Lower bounds from smaller clusters, for charges (+3, −2, −2, +2) of masses (∞, 2, 1.5, 1) in a plane

Four point charges move in a continuous plane, with H = Σ pᵢ²/2mᵢ + Σᵢ<ⱼ qᵢqⱼ/rᵢⱼ and ħ = 1. Particles 1 to 4 have charges +3, −2, −2, +2 and masses ∞, 2, 1.5, 1. E is the bottom of the spectrum. Labels such as 12 name groups of particles. Bound E by splitting H.

Bounds are rounded outwards (lower ones down, upper ones up). Gaps, and percentages of them, come from the printed numbers.

If H is split into pieces, E is at least the sum of their ground energies. An attraction −g/r with kinetic energy νk²/2, where the momentum k is conjugate to the separation, has the ground energy −2g²/ν. An isolated pair has ν = 1/mᵢ + 1/mⱼ:
attracting pairs | g | ν | energy alone
12 | 6 | 0.5 | −144
13 | 6 | 2/3 | −108
24 | 4 | 1.5 | −64/3
34 | 4 | 5/3 | −19.2

Drop the repulsions (14, 23) and divide each particle's kinetic energy equally among its attractions. Rounded down, the pairs get ν₁₂ = 0.25; ν₁₃ = 1/3; ν₂₄ = 0.75; ν₃₄ = 5/6, so E ≥ −2[36/0.25 + 36/(1/3) + 16/0.75 + 16/(5/6)] ≥ −585.07. Better, particle 2 gives all to 12; 3 gives all to 13; 4 gives 0.5 to 24 and 0.5 to 34. Then ν₁₂ = ν₂₄ = ν₃₄ = 0.5; ν₁₃ = 2/3, and E ≥ −2[36/0.5 + 36/(2/3) + 2 × 16/0.5] = −380.00.

Any combination Σcₙpₙ with cⱼ − cᵢ = 1 (and c₁ = 0) is conjugate to the separation of i and j. A semidefinite program picks
k₁₂ = p₂ + 0.01p₃ + 0.17p₄, ν₁₂ = 0.479
k₁₃ = 0.01p₂ + p₃ + 0.17p₄, ν₁₃ = 0.618
k₂₄ = −0.16p₂ + 0.05p₃ + 0.84p₄, ν₂₄ = 0.736
k₃₄ = 0.03p₂ − 0.24p₃ + 0.76p₄, ν₃₄ = 0.765
To three decimals, Σνk² is 0.499p₂² + 0.664p₃² + 0.993p₄² − 0.001p₂·p₃ + 0.002p₂·p₄ − 0.005p₃·p₄, and twice the kinetic energy is 0.5p₂² + 0.667p₃² + p₄². Unrounded, the latter minus the former is positive semidefinite. So E ≥ −2[36/0.479 + 36/0.618 + 16/0.736 + 16/0.765] ≥ −352.13.

A triple can also keep part of a repulsion. Each takes a positive part of the kinetic form, which fixes its three ν (rounded here, with their shares of the isolated values; the rest of each is spent in triples that lack that pair). Its energy is at least inf (hφ)/φ for its Hamiltonian h and any φ > 0 (Barta). Here log φ is a polynomial of 255 terms in compactified distances, and Bernstein expansions verify the infimum. With optimized shares:
123: potential −4.38/r₁₂ − 4.62/r₁₃ + 4/r₂₃, with ν₁₂ = 0.3553 (71%), ν₁₃ = 0.4610 (69%), ν₂₃ = 0.7552 (65%). Its pair 12 alone would have −108.0, and the triple is above −121.163.
124: potential −1.62/r₁₂ − 4/r₂₄ + 3.48/r₁₄, with ν₁₂ = 0.1441 (29%), ν₂₄ = 0.8089 (54%), ν₁₄ = 0.3937 (39%). Its pair 24 alone would have −39.56, and the triple is above −40.120.
134: potential −1.38/r₁₃ − 4/r₃₄ + 2.52/r₁₄, with ν₁₃ = 0.2016 (30%), ν₃₄ = 1.1569 (69%), ν₁₄ = 0.4924 (49%). Its pair 34 alone would have −27.66, and the triple is above −28.211.
No attraction goes to 234. So E ≥ −121.163 − 40.120 − 28.211 ≥ −189.50.

From above, 200 correlated Gaussians give E ≤ −180.98, in ball arithmetic. Relative to that energy:
pieces | E ≥ | gap | seconds
pairs, equal shares | −585.07 | 223% | –
pairs, tuned shares | −380.00 | 110% | –
pairs, mixed momenta | −352.13 | 95% | 0.03
triples | −189.50 | 4.7% | 99
Thus −189.50 ≤ E ≤ −180.98, from the row for triples. Triples close 95% of the gap that pairs leave.

The rest is uncertified. The triples' own trial energies add up to −187.25, so up to about 26% of their gap comes from bounding them, and the rest from the splitting. With the repulsions dropped, the best triples would give about −342. In the Gaussian state the repulsion is 36.2 (14) and 61.2 (23), or 57% of the pairs' gap of 171.15. Each triple's mean in that state exceeds its bound. The last column is the loss, relative to |E|, of the best splitting without that triple and its copies.
triple | mean | excess, over all copies | loss without it
123 | −118.631 | 2.532 | 37%
124 | −37.191 | 2.929 | 13%
134 | −25.164 | 3.047 | 8.9%

The relaxations' optimal ⟨1/r⟩, beside the Gaussian state's:
pairs | coupling | pairs' optimum | triples' optimum | Gaussians
12 | −6 | 50.1 | 42 | 42.8
13 | −6 | 38.8 | 25 | 24.7
14 | +6 | dropped | 6.6 | 6.03
23 | +4 | dropped | 14 | 15.3
24 | −4 | 21.7 | 8.6 | 6.50
34 | −4 | 20.9 | 9.4 | 7.12